A particle in a polyiamond of 23 triangles

·· ·· ▲A ▼B ▲C ·· ··
▼D ▲E ▼F ▲G ▼H ▲I ▼J
▲K ▼L ▲M ▼N ▲O ▼P ▲Q
▼R ▲S ▼T ▲U ▼V ▲W ··

These equilateral triangles of side 1 are joined along their common edges. Bound the lowest eigenvalue λ₁ of the continuum −∇² with hard walls. Where is the particle?

Bounds are rounded outwards (lower ones down, upper ones up), and the tabulated levels μ are rounded down. Gaps come from the printed bounds.

The area is 23√3/4, so Faber–Krahn gives λ₁ ≥ 1.824. Along the three lattice directions, chord lengths ℓ are at most (4, 4, 4) in F, G and N; (4, 4, 3) in E, H, L, M and O; (4, 3, 3) in I, P, T and V. Each chord costs at least π²/ℓ², |∇ψ|² is 2/3 of the three squared derivatives' sum, and no triangle, listed or not, has a smaller Σ1/ℓ² than the first, so λ₁ ≥ (2π²/3)(1/16 + 1/16 + 1/16) ≥ 1.233.

Crouzeix–Raviart functions are linear on each triangle and match only at edge midpoints. Their lowest level μ obeys μu = 16u − 4s, where s sums u over the other edges of an edge's two triangles. By Collatz–Wielandt, the largest s/u for any positive u on the 27 inner edges bounds μ from below:

edge | u | s | s/u ≤
AB | 19 | 47 + 18 = 65 | 3.422
AF | 47 | 19 + 65 + 82 = 166 | 3.532
BC | 18 | 19 + 45 = 64 | 3.556
CH | 45 | 18 + 81 + 61 = 160 | 3.556
DE | 36 | 65 + 63 = 128 | 3.556
EF | 65 | 47 + 36 + 63 + 82 = 228 | 3.508
EL | 63 | 36 + 65 + 45 + 78 = 224 | 3.556
FG | 82 | 47 + 65 + 81 + 99 = 292 | 3.561
GH | 81 | 45 + 82 + 99 + 61 = 287 | 3.544
GN | 99 | 82 + 81 + 96 + 93 = 352 | 3.556
HI | 61 | 45 + 81 + 34 + 57 = 217 | 3.558
IJ | 34 | 61 + 57 = 118 | 3.471
IP | 57 | 61 + 34 + 71 + 36 = 202 | 3.544
KL | 45 | 63 + 17 + 78 = 158 | 3.512
KR | 17 | 45 + 15 = 60 | 3.530
LM | 78 | 63 + 45 + 96 + 71 = 275 | 3.526
MN | 96 | 99 + 78 + 71 + 93 = 341 | 3.553
MT | 71 | 78 + 96 + 36 + 41 = 251 | 3.536
NO | 93 | 99 + 96 + 71 + 65 = 331 | 3.560
OP | 71 | 57 + 93 + 65 + 36 = 251 | 3.536
OV | 65 | 93 + 71 + 38 + 29 = 231 | 3.554
PQ | 36 | 57 + 71 = 128 | 3.556
RS | 15 | 17 + 36 = 53 | 3.534
ST | 36 | 71 + 15 + 41 = 127 | 3.528
TU | 41 | 71 + 36 + 38 = 145 | 3.537
UV | 38 | 65 + 41 + 29 = 135 | 3.553
VW | 29 | 65 + 38 = 103 | 3.552

So μ ≥ 16 − 4×146/41 = 72/41, from FG. Liu's bound 1/λ₁ ≤ 1/μ + (0.1893h)² allows for what such functions miss on triangles of side h. With h = 1 it gives λ₁ ≥ 1.652. From above, take a continuous piecewise linear ψ with these values on the lattice with h = 1/2, where dots lie on the wall:

             ·   ·   ·
           ·   4   4   ·
 ·   ·   ·   8  10   7   ·   ·   ·
   ·   4  10  15  14   9   3   ·
     ·  10  16  18  14   8   ·
   ·   7  14  18  16  10   3   ·
 ·   4  10  14  14  10   ·   ·   ·
   ·   4   7   8   7   3   ·
     ·   ·   ·   ·   ·   ·   ·

With Σψ² = 3541 and Σψψ′ = 9177 over neighbouring pairs, λ₁ ≤ 32(10623 − 9177)/(10623 + 9177) ≤ 2.337. On finer meshes, the same two methods give:

h | edges | μ | lower | upper | gap/upper | time
1/2 | 123 | 2.0365 | 2.000 | 2.328 | 14% | 10 ms
1/4 | 522 | 2.111 | 2.101 | 2.211 | 5.0% | 20 ms
1/8 | 2148 | 2.138 | 2.135 | 2.174 | 1.8% | 60 ms
1/16 | 8712 | 2.148 | 2.147 | 2.162 | 0.69% | 0.6 s (also bounding λ₂ to λ₅)

Given λ₂ ≥ 4.91 from the last mesh, Lehmann–Goerisch with 2165 quartic functions narrows this to 2.154284 ≤ λ₁ ≤ 2.154333.

From the largest down, the probabilities in the best trial state, and in brackets those of the Crouzeix–Raviart eigenvector at h = 1 (both uncertified), are N 16.6% (15.1%), G 13.8% (12.6%), M 12.8% (10.8%), O 8.8% (9.8%), F 7.1% (7.0%), L 6.8% (6.3%), H 6.3% (6.7%), T 5.1% (4.2%), E 4.3% (5.0%), P 3.6% (5.2%), I 3.2% (4.4%), V 3.0% (3.6%) and the other eleven together 8.6% (9.3%).